Ranking 5 shapes of H₅⁴⁺

Shape I: Sites 1–5 are fixed at (0,0,0), (0,1,0), (1,0,0), (1,1,0) and (1,1,1), in units of 1.6.
Shape II: Sites 1–5 are fixed at (0,0,1), (1,1,0), (2,2,1), (3,3,0) and (3,3,2), in units of 1.6/√3.
Shape III: Sites 1–5 are fixed in the xy plane at (0,0), (0,1), (1,1), (2,1) and (2,2), in units of 1.6.
Shape IV: Sites 1–5 are fixed in the xy plane at (0,0), (0,1), (1,1), (2,0) and (2,1), in units of 1.6.
Shape V: Sites 1–5 are fixed at (0,0,0), (0,1,1), (1,1,0), (1,1,2) and (2,2,2), in units of 1.6/√2.
Each site holds a proton. An electron in ℝ³ has H = −½Δ − Σ Zᵢ/rᵢ in atomic units, Zᵢ being the 5 charges and rᵢ its distances to them. How do I, II, III, IV and V rank by the ground energy E, and by E + U with the nuclear repulsion U?

Bounds are rounded outwards (lower ones down, upper ones up). Differences and the percentage come from the printed bounds.

First, each one's point group, its repulsion, and the upper bound from an atomic orbital exp(−Zᵢrᵢ) on the best site:
I (Cs): U = 5/1.6 + 4/√5.12 + 1/√7.68 is in [5.2536, 5.2537]. Site 4 feels the potential 3/1.6 + 1/2.26 ≈ 2.32, and gives E ≤ −2.60.
II (Cs): U = 4/1.6 + 1/√(10.24/3) + 2/√(20.48/3) + 1/3.2 + 2/√(48.64/3) is in [4.6159, 4.6160]. Site 3 feels the potential 3/1.6 + 1/2.61 ≈ 2.26, and gives E ≤ −2.55.
III (C₂h): U = 4/1.6 + 2/√5.12 + 1/3.2 + 2/√12.8 + 1/√20.48 is in [4.4763, 4.4764]. Site 3 feels the potential 2/1.6 + 2/2.26 ≈ 2.13, and gives E ≤ −2.47.
IV (C₂v): U = 4/1.6 + 2/√5.12 + 2/3.2 + 2/√12.8 is in [4.5679, 4.5680]. Site 3 is as in III.
V (C₁): U = 5/1.6 + 1/√5.12 + 3/√7.68 + 1/√15.36 is in [4.9046, 4.9047]. Site 2 feels the potential 3/1.6 + 1/2.77 ≈ 2.24, and gives E ≤ −2.53.

By Lieb's monotonicity theorem, E can't fall if none of the 10 distances shrinks.
E(I) ≤ E(IV): sending I's sites 1–5 to IV's 2, 1, 3, 5, 4 stretches R₁₄ from 2.26 to 3.2, R₁₅ from 2.77 to 3.58, R₂₄ from 1.6 to 3.58 and R₂₅ from 2.26 to 3.2.
E(IV) ≤ E(III): sending IV's sites 1–5 to III's 1, 2, 3, 5, 4 stretches R₁₄ from 3.2 to 4.53.

Write E = −k²/2. Relative to −½Δ + k²/2, each k/rᵢ has the eigenvalue 1/n on the nth shell of Sturmians (hydrogen orbitals with exponent k) about its site. Raising these to 1/(N+1) past shell N can only strengthen the attraction, and dropping them only weaken it, so finite matrices enclose E (Birman–Schwinger). The table has these enclosures, and how many of the 10 pairs they order.
N | I | II | III | IV | V | by E | by E+U | time
2 | [−3.31, −2.24] | [−3.20, −1.92] | [−3.15, −1.82] | [−3.15, −1.86] | [−3.26, −2.07] | 0 | 0 | 0.1 s
4 | [−3.067, −2.995] | [−2.81, −2.60] | [−2.71, −2.49] | [−2.74, −2.55] | [−2.92, −2.76] | 6 | 4 | 0.2 s
6 | [−3.051, −3.030] | [−2.768, −2.729] | [−2.670, −2.629] | [−2.701, −2.666] | [−2.894, −2.862] | 9 | 9 | 0.4 s
9 | [−3.0452, −3.0380] | [−2.760, −2.749] | [−2.661, −2.649] | [−2.693, −2.682] | [−2.8866, −2.8775] | 10 | 10 | 3.4 s

With the best bounds above, the differences in E are V − I in [0.151, 0.168], II − V in [0.117, 0.138], IV − II in [0.056, 0.078] and III − IV in [0.021, 0.044]. So I < V < II < IV < III. The widest enclosure is 3.2% of the least difference between I and III, 0.377. The single orbitals wrongly put II below V. The differences in E + U are II − III in [0.028, 0.052], IV − II in [0.007, 0.031], V − IV in [0.132, 0.153] and I − V in [0.181, 0.198]. So III < II < IV < V < I. II beats IV although its nuclei repel more.